Temple's inequality by Wick ordering in two dimensions

(a) A particle in two dimensions has H = −∇² + V with V = x⁴/4 + x²y²/4 + y⁴/5 + xy² + x² + 4y² (ħ²/2m = 1). E₀ is its lowest energy. Enclose E₀ from the mean and variance of H in a Gaussian.
(b) As in (a), with V = x⁴/4 + x²y² + y⁴/5 + xy² + x² + 4y².
(c) As in (a), with V = x⁴/4 + 2x²y² + y⁴/5 + xy² + x² + 4y².

Bounds are rounded outwards (lower ones down, upper ones up), and energy variances are rounded up. Gaps and percentages come from the rounded numbers as printed.

(a) The ground state is unchanged by every reversal of coordinates that keeps V; let E₁ be the next such level. With V₀ = 16x²/9 + 25y²/9,
  V − V₀ = (1/4)(x² − y²/2 − 14/9)² + (11/80)(y² − 20/33)² + (1/2)(xy + y)² + y²/2 − 584/891
V₀'s first such excited state is the one that grows as x times its Gaussian, at 4/3 + 5/3 + 8/3 = 17/3, so E₁ ≥ 17/3 − 584/891 > 5 = ρ. If E₁ ≥ ρ, then (H − E₀)(H − ρ) ≥ 0, so a state of mean energy η < ρ and variance σ² gives Temple's bounds η − σ²/(ρ − η) ≤ E₀ ≤ η.

If a Gaussian φ² gives x the variance α, the Wick powers :x²: = x² − α, :x³: = x³ − 3αx and :x⁴: = x⁴ − 6αx² + 3α² are orthogonal, with ⟨(:xⁿ:)²⟩ = n!αⁿ. Mixed powers are their products. In them, the constant term of Hφ/φ is η and the rest gives σ².

Take φ = e^(−x²/2 − y²), with variances (1/2, 1/4). Then
  Hφ/φ = x⁴/4 + x²y²/4 + y⁴/5 + xy² + 3
    = (1/4):x⁴: + (1/4):x²y²: + (1/5):y⁴: + :xy²: + (13/16):x²: + (17/40):y²: + (1/4):x: + 521/160
  σ² = (1/4)²(3/2) + (1/4)²(1/16) + (1/5)²(3/32) + (1/16) + (13/16)²(1/2) + (17/40)²(1/8) + (1/4)²(1/2) ≤ 0.548
with 60% of that from :x²:. So η = 521/160 and E₀ ≥ 521/160 − 0.548/(5 − 521/160) > 2.941.

Take φ = e^(−5x²/8 − 25y²/24), with variances (2/5, 6/25). Then
  Hφ/φ = x⁴/4 + x²y²/4 + y⁴/5 + xy² − 9x²/16 − 49y²/144 + 10/3
    = (1/4):x⁴: + (1/4):x²y²: + (1/5):y⁴: + :xy²: + (39/400):x²: + (859/18000):y²: + (6/25):x: + 30049/9375
  σ² = (1/4)²(384/625) + (1/4)²(576/15625) + (1/5)²(31104/390625) + (144/3125) + (39/400)²(8/25) + (859/18000)²(72/625) + (6/25)²(2/5) ≤ 0.117
with 39% of that from :xy²:. So η = 30049/9375 and E₀ ≥ 30049/9375 − 0.117/(5 − 30049/9375) > 3.140.

So 3.140 ≤ E₀ ≤ 3.206, a gap of 2.1% of the zero-point energy. Numerically (uncertified) E₀ ≈ 3.1890. On the same scale the lower bounds 2.941 and 3.140 miss it by 7.8% and 1.5%, and the upper bounds 3.257 and 3.206 by 2.1% and 0.53%.

(b) With V₀ = 16x²/9 + 4y²,
  V − V₀ = (1/4)(x² + 2y²/3 − 14/9)² + (4/45)(y² − 5/6)² + (2/3)(xy + 3y/4)² + 7y²/24 − 2/3
V₀'s first such excited state is the one that grows as x times its Gaussian, at 4/3 + 2 + 8/3 = 6, so E₁ ≥ 6 − 2/3 = 16/3 = ρ.

Take φ = e^(−3x²/4 − y²), with variances (1/3, 1/4). Then
  Hφ/φ = x⁴/4 + x²y² + y⁴/5 + xy² − 5x²/4 + 7/2
    = (1/4):x⁴: + :x²y²: + (1/5):y⁴: + :xy²: − (1/2):x²: + (19/30):y²: + (1/4):x: + 263/80
  σ² = (1/4)²(8/27) + (1/36) + (1/5)²(3/32) + (1/24) + (1/2)²(2/9) + (19/30)²(1/8) + (1/4)²(1/3) ≤ 0.219
with 25% of that from :x²:. So η = 263/80 and E₀ ≥ 263/80 − 0.219/(16/3 − 263/80) > 3.180.

Take φ = e^(−7x²/10 − 21y²/20), with variances (5/14, 5/21). Then
  Hφ/φ = x⁴/4 + x²y² + y⁴/5 + xy² − 24x²/25 − 41y²/100 + 7/2
    = (1/4):x⁴: + :x²y²: + (1/5):y⁴: + :xy²: − (391/2100):x²: + (163/700):y²: + (5/21):x: + 2567/784
  σ² = (1/4)²(1875/4802) + (625/21609) + (1/5)²(5000/64827) + (125/3087) + (391/2100)²(25/98) + (163/700)²(50/441) + (5/21)²(5/14) ≤ 0.133
with 30% of that from :xy²:. So η = 2567/784 and E₀ ≥ 2567/784 − 0.133/(16/3 − 2567/784) > 3.209.

So 3.209 ≤ E₀ ≤ 3.275, a gap of 2.0% of the zero-point energy. Numerically (uncertified) E₀ ≈ 3.2576. On the same scale the lower bounds 3.180 and 3.209 miss it by 2.4% and 1.5%, and the upper bounds 3.288 and 3.275 by 0.93% and 0.53%.

(c) With V₀ = 16x²/9 + 4y²,
  V − V₀ = (1/4)(x² + 2y²/3 − 14/9)² + (4/45)(y² − 5/6)² + (5/3)(xy + 3y/10)² + 31y²/60 − 2/3
V₀'s first such excited state is the one that grows as x times its Gaussian, at 4/3 + 2 + 8/3 = 6, so E₁ ≥ 6 − 2/3 = 16/3 = ρ.

Take φ = e^(−x² − y²), with variances (1/4, 1/4). Then
  Hφ/φ = x⁴/4 + 2x²y² + y⁴/5 + xy² − 3x² + 4
    = (1/4):x⁴: + 2:x²y²: + (1/5):y⁴: + :xy²: − (17/8):x²: + (4/5):y²: + (1/4):x: + 1107/320
  σ² = (1/4)²(3/32) + 2²(1/64) + (1/5)²(3/32) + (1/32) + (17/8)²(1/8) + (4/5)²(1/8) + (1/4)²(1/4) ≤ 0.764
with 74% of that from :x²:. So η = 1107/320 and E₀ ≥ 1107/320 − 0.764/(16/3 − 1107/320) > 3.051.

Take φ = e^(−3x²/4 − 9y²/8), with variances (1/3, 2/9). Then
  Hφ/φ = x⁴/4 + 2x²y² + y⁴/5 + xy² − 5x²/4 − 17y²/16 + 15/4
    = (1/4):x⁴: + 2:x²y²: + (1/5):y⁴: + :xy²: − (11/36):x²: − (31/240):y²: + (2/9):x: + 403/120
  σ² = (1/4)²(8/27) + 2²(16/729) + (1/5)²(128/2187) + (8/243) + (11/36)²(2/9) + (31/240)²(8/81) + (2/9)²(1/3) ≤ 0.181
with 49% of that from :x²y²:. So η = 403/120 and E₀ ≥ 403/120 − 0.181/(16/3 − 403/120) > 3.266.

So 3.266 ≤ E₀ ≤ 3.359, a gap of 2.8% of the zero-point energy. Numerically (uncertified) E₀ ≈ 3.3392. On the same scale the lower bounds 3.051 and 3.266 miss it by 8.6% and 2.2%, and the upper bounds 3.460 and 3.359 by 3.6% and 0.59%.